An electron in a hexagonal nanocrystal with 18 facets

In nm, the crystal is cut out by x ≤ 3, x − z ≤ 4 and x + z ≤ 4, with their images under rotations by 60° about z. Bound the lowest eigenvalue λ of the continuum −∇² with hard walls, and the confinement energy 38.1λ/m meV for an effective mass of m = 0.067 electron masses.

Bounds are rounded outwards (lower ones down, upper ones up). Gaps, percentages and energies in meV come from the printed bounds.

facet | copies | corners | area | distance from (0, 0, 0) | copies×area/distance
x = 3 | 6 | (3, −√3, −1), (3, √3, −1), (3, √3, 1), (3, −√3, 1) | 4√3 | 3 | 8√3
x − z = 4 | 6 | (0, 0, −4), (3, √3, −1), (3, −√3, −1) | 3√6 | 2√2 | 9√3
x + z = 4 | 6 | (3, −√3, 1), (3, √3, 1), (0, 0, 4) | 3√6 | 2√2 | 9√3

The volume is 24√3 + 24√3 + 24√3 = 72√3, and a ball of that volume has a lower level (Faber–Krahn), so λ ≥ 1.027. A trial state that is constant on scaled copies of the surface gives λ ≤ π²Σ(area/distance)/(3×volume) ≈ π²×45.0333/(3×124.708), at most 1.189.

The section at height z has the area S = 32√3 + 16√3 z + 2√3 z² for −4 ≤ z ≤ −1, 18√3 for −1 ≤ z ≤ 1 and 32√3 − 16√3 z + 2√3 z² for 1 ≤ z ≤ 4. By Faber–Krahn in the plane it costs at least V = (2.4048255…)²π/S, so the lowest level of −f″ + Vf is a lower bound. With each slab's least V, integrate −f″ + Vf = 0.897f downwards from f(4) = 0:

down to z | largest S | V ≥ | −f′/f
3.5 | 0.8660 | 20.9 | 4.58
3 | 3.464 | 5.24 | 2.29
2.5 | 7.794 | 2.33 | 1.45
2 | 13.86 | 1.31 | 0.969
1.5 | 21.65 | 0.839 | 0.632
1 | 31.18 | 0.582 | 0.355
0.5 | 31.18 | 0.582 | 0.163
0 | 31.18 | 0.582 | 0.0016
−0.5 | 31.18 | 0.582 | −0.160
−1 | 31.18 | 0.582 | −0.351
−1.5 | 31.18 | 0.582 | −0.625
−2 | 21.65 | 0.839 | −0.954
−2.5 | 13.86 | 1.31 | −1.40
−3 | 7.794 | 2.33 | −2.03
−3.5 | 3.464 | 5.24 | −1.66
−4 | 0.8660 | 20.9 | 4.26

With no node, λ ≥ 0.897. Among states even under x → −x and y → −y, Liu's Crouzeix–Raviart bound (10766 faces) puts the first two levels above 0.995 and 1.94. Given the second, Lehmann–Goerisch turns each Ritz upper bound into a lower one, here with polynomials on 54 tetrahedra:

degree | functions | lower | upper | gap/upper | time
2 | 63 | 1.028 | 1.099 | 6.5% | 20 ms
3 | 222 | 1.0645 | 1.0679 | 0.32% | 40 ms
4 | 538 | 1.06608 | 1.06678 | 0.066% | 90 ms
6 | 1857 | 1.066454 | 1.066547 | 0.0087% | 0.3 s

With 1.066454 ≤ λ ≤ 1.066547, the energy is 606.446 to 606.500 meV, of which Faber–Krahn proves 96% and the slices 84%. The lowest level that is odd under x → −x lies in [2.1408, 2.1437], by the same method, so it is 610.8 to 612.6 meV higher.